Ising model on the Shastry–Sutherland lattice, with J₁, J₂, J₃, W and h

The infinite Shastry–Sutherland lattice has sites (1,−2), (−2,−1), (2,1), (−1,2), repeated with periods (6,0) and (0,6), with metric R² = x² + y². Each site has a spin σ = ±1, and H = Σ J σᵢσⱼ + Σ W σᵢσⱼσₖ − Σ h σᵢ, counting each pair once, with couplings labelled by symmetry class. W acts on every image of the triangle (2,1), (−1,2), (1,4) (1 per site).

class | R² | example | pairs per site
1 | 8 | (4,−1) to (2,1) | 1/2
2 | 10 | (2,1) to (−1,2) | 2
3 | 20 | (−2,−1) to (2,1) | 1

Bound the ground-state energy per site, E₀, for (J₁, J₂, J₃, W, h) = (4, 1, −3, −1, 4), (8, 5, 1, −3, 1), (3, 2, 2, 2, 4), (−3, 1, 1, 1, 6) and (3, 2, −1, 1, 13).

With spatial averages M = ⟨σ⟩, C = ⟨σᵢσⱼ⟩ and T = ⟨σᵢσⱼσₖ⟩, the energy per site is E = (1/2)J₁C₁ + 2J₂C₂ + J₃C₃ + WT − hM. An inequality that holds in every state of a small cluster can be averaged over all the cluster's symmetry images. That makes it a linear constraint on these moments in any configuration, periodic or not. Below, a, b, c, … are the values on a cluster's sites, in order, and brackets give the classes of their pairs. Each step adds a constraint that the last optimum violates, and minimizes E again. The steps were picked from a wider search, with the final certificate known.

For (4, 1, −3, −1, 4), E = −4M + 2C₁ + 2C₂ − 3C₃ − T. Term by term, E ≥ −12 at the moments (M, C₁, C₂, C₃, T) = (1, −1, −1, 1, 1).
On the pair a (4,−1), b (2,1) [in class 1], L₁ = ⟨(1−a)(1−b)⟩ = 1 − 2M + C₁ ≥ 0. It was −2 at the last optimum; now linear programming gives E ≥ −8 at (1, 1, −1, 1, 1).
On (2,1), (−1,2) [in class 2], L₂ = ⟨(1−a)(1−b)⟩ = 1 − 2M + C₂ ≥ 0. It was −2, but (0, −1, −1, 1, 1) still reaches −8.
On the triangle a (2,1), b (−1,2), c (1,4) [bc in class 1; ab, ac in 2], ⟨(a+b+c)²⟩ = 3 + 2C₁ + 4C₂ ≥ 1, as the sum is odd, so L₃ = 1 + C₁ + 2C₂ ≥ 0. It was −2; now E ≥ −20/3 at (1/3, −1/3, −1/3, 1, 1).
On (2,1), (−1,2), (1,4) [bc in 1; ab, ac in 2; abc in T], L₄ = ⟨(1−a)(1−b)(1−c)⟩ = 1 − 3M + C₁ + 2C₂ − T ≥ 0. It was −2; now E ≥ −5 at (0, −1, 0, 1, 0).
The certificate is E + 5 = (1/2)L₁ + L₄ + (1/2)(1 + C₁) + 3(1 − C₃), in which no term is negative. From above, a search of periodic cells suggests σ = −1 only where 3x + y ≡ 1, 11 mod 12 (8-site cell). Per cell 4 of 4, 8 of 16 and 0 of 8 pairs are antiparallel, which matches the optimum, so E₀ = −5.
Relative to the ordering energy (a uniformly random configuration’s energy minus this one’s), 5, the gap went 140%, 60%, 60%, 33%, 0, and dropping one constraint reopens it to 20% (L₁) or 33% (L₄). For general couplings the multipliers are (3W + h)/2 on L₁, J₂ + W on L₃, −W on L₄, (J₁ − 2J₂ − 3W − h)/2 on (1 + C₁) and −J₃ on (1 − C₃). Varying h alone, the proof holds for 3 ≤ h ≤ 5. Above 5 the structure is beaten by σ = +1 everywhere, with moments (1, 1, 1, 1, 1).

For (8, 5, 1, −3, 1), E = −M + 4C₁ + 10C₂ + C₃ − 3T. With L₁ to L₄, E ≥ −29/3 at (−1/3, 1, −1, −1, 1).
On (1,−2), (2,1), (−1,2) [ab, bc in 2; ac in 3], (a+b+c)² ≥ 1 gives L₅ = 1 + 2C₂ + C₃ ≥ 0. It was −2; now E ≥ −23/3 at (−1/3, −1, 0, −1, 1).
On the sites of L₁, L₆ = ⟨(1+a)(1+b)⟩ = 1 + 2M + C₁ ≥ 0. It was −2/3, but (−1/3, −1/3, −1/3, −1/3, 1) still reaches −23/3.
On the square a (1,−2), b (−2,−1), c (2,1), d (−1,2) [ab, ac, bd, cd in 2; ad, bc in 3], ⟨(a+b+c+d+1)²⟩ = 5 + 8M + 8C₂ + 4C₃ ≥ 1, so L₇ = 1 + 2M + 2C₂ + C₃ ≥ 0. It was −2/3; now E ≥ −7 at (−1/3, −1/3, −1/3, 1/3, 1).
The certificate is E + 7 = 3L₃ + L₄ + L₇ + 2(1 − T). Take σ = +1 only where y ≡ 1, 5 mod 9 (12-site cell). Per cell 4 of 6, 16 of 24 and 4 of 12 pairs are antiparallel, which matches the optimum, so E₀ = −7.
Relative to the ordering energy, 7, the gap went 38%, 9.5%, 9.5%, 0, and dropping one constraint reopens it to 12% (L₃), 19% (L₄) or 9.5% (L₇). For general couplings the multipliers are (5J₂ − J₁ − 7J₃ − h)/3 on L₃, (J₁ − 2J₂ + 4J₃ + h)/3 on L₄, (J₁ − 2J₂ + 2J₃)/2 on L₆, J₃ on L₇ and (2J₂ − J₁ − 4J₃ − 3W − h)/3 on (1 − T). Varying h alone, the proof holds for −2 ≤ h ≤ 7. Above 7 the structure is beaten by σ = −1 only where y ≡ 1 mod 3 (4-site cell), with moments (0, −1, 0, −1, 0).

For (3, 2, 2, 2, 4), E = −4M + (3/2)C₁ + 4C₂ + 2C₃ + 2T. With L₁ to L₇, E ≥ −6 at (1/2, 0, 0, −1, −1).
On (−2,−1), (2,1) [in class 3], L₈ = ⟨(1−a)(1−b)⟩ = 1 − 2M + C₃ ≥ 0. It was −1; now E ≥ −35/6 at (1/3, −1/3, −1/3, −1/3, −1).
On the sites of L₇, ⟨(a+b+c+d−1)²⟩ = 5 − 8M + 8C₂ + 4C₃ ≥ 1, so L₉ = 1 − 2M + 2C₂ + C₃ ≥ 0. It was −2/3; now E ≥ −11/2 at (0, −1, 0, −1, −1).
On the sites of L₄, L₁₀ = ⟨(1+a)(1−b)(1−c)⟩ = 1 − M + C₁ − 2C₂ + T ≥ 0. It was −1; now E ≥ −19/4 at (0, −1/2, −1/4, −1/2, −1).
On the sites of L₄, L₁₁ = ⟨(1+a)(1+b)(1+c)⟩ = 1 + 3M + C₁ + 2C₂ + T ≥ 0. It was −1; now E ≥ −9/2 at (1/3, −1/3, −1/3, 1/3, −1).
The certificate is E + 9/2 = (1/2)L₃ + 2L₉ + (3/4)L₁₀ + (1/4)L₁₁ + (1 + T). Take σ = −1 only where y ≡ 1, 5 mod 9 (12-site cell). Per cell 4 of 6, 16 of 24 and 4 of 12 pairs are antiparallel, which matches the optimum, so E₀ = −9/2.
Relative to the ordering energy, 9/2, the gap went 33%, 30%, 22%, 5.6%, 0, and dropping one constraint reopens it to 30% (L₉), 8.9% (L₁₀) or 5.6% (L₁₁). Dropping just L₃ costs nothing. The simpler choice of σ = −1 only where y ≡ 1 mod 3 (4-site cell) has moments (0, −1, 0, −1, 0), so the certificate's nonzero term is 1 + T = 1, and it lies 1 above the lower bound.

For (−3, 1, 1, 1, 6), E = −6M − (3/2)C₁ + 2C₂ + C₃ + T. With L₁ to L₁₁, E ≥ −11/2 at (3/5, 1, 1/5, 1/5, −1).
On (2,1), (−1,2), (1,4) [bc in class 1; abc in T], ⟨(1−a)(1−b)(1+c) + (1−a)(1+b)(1−c)⟩ = 2 − 2M − 2C₁ + 2T, so L₁₂ = 1 − M − C₁ + T ≥ 0. It was −8/5; now E ≥ −4 at (1/2, 1, 0, 0, 1/2).
The certificate is E + 4 = (3/2)L₂ + (3/4)L₈ + (1/4)L₉ + L₁₂ + (1/2)(1 − C₁). Take σ = −1 only where x + y ≡ 3 mod 12 (8-site cell). Per cell 0 of 4, 8 of 16 and 4 of 8 pairs are antiparallel, which matches the optimum, so E₀ = −4.
Relative to the ordering energy, 4, the gap went 38%, 0, and dropping one constraint reopens it to 38% (L₈), 4.2% (L₉) or 38% (L₁₂). Dropping just L₂ costs nothing. As T = 1/2 − (1/2)L₂ − (1/4)L₈ + (1/4)L₉ + L₁₂ − (1 − C₁), any configuration within ε of E₀ has 1/2 − 2ε ≤ T ≤ 1/2 + ε.

For (3, 2, −1, 1, 13), E = −13M + (3/2)C₁ + 4C₂ − C₃ + T. With L₁ to L₁₂, E ≥ −49/6 at (1/3, −1/3, −1/3, 1, −1).
On a (1,−2), b (−4,1), c (2,1), d (−1,2), e (1,4) [de in 1; ac, bd, cd, ce in 2; ad in 3; ab, be in a further class 5, with R² = 34; ae, bc in a further class 6, with R² = 36], ⟨(b+c+2d+e−a−1)²⟩ = 9 − 8M + 4C₁ + 8C₂ − 4C₃ ≥ 1, so L₁₃ = 2 − 2M + C₁ + 2C₂ − C₃ ≥ 0. It was −2/3; now E ≥ −8 at (1/2, 0, 0, 1, −1/2).
The certificate is E + 8 = (9/4)L₁ + (7/2)L₂ + L₁₂ + (1/4)L₁₃ + (3/4)(1 − C₃). Take σ = −1 only where x + y ≡ 1, 11 mod 12 (8-site cell). Per cell 2 of 4, 8 of 16 and 0 of 8 pairs are antiparallel, which matches the optimum, so E₀ = −8.
Relative to the ordering energy, 8, the gap went 2.1%, 0, and dropping one constraint reopens it to 2.1% (L₁₃). Dropping just L₁, L₂ or L₁₂ costs nothing. The simpler choice of σ = +1 everywhere has moments (1, 1, 1, 1, 1), so the certificate's nonzero term is L₁₃ = 2, and it lies (1/4)·2 = 1/2 above the lower bound.

The searches whose results were kept took 0.4 s.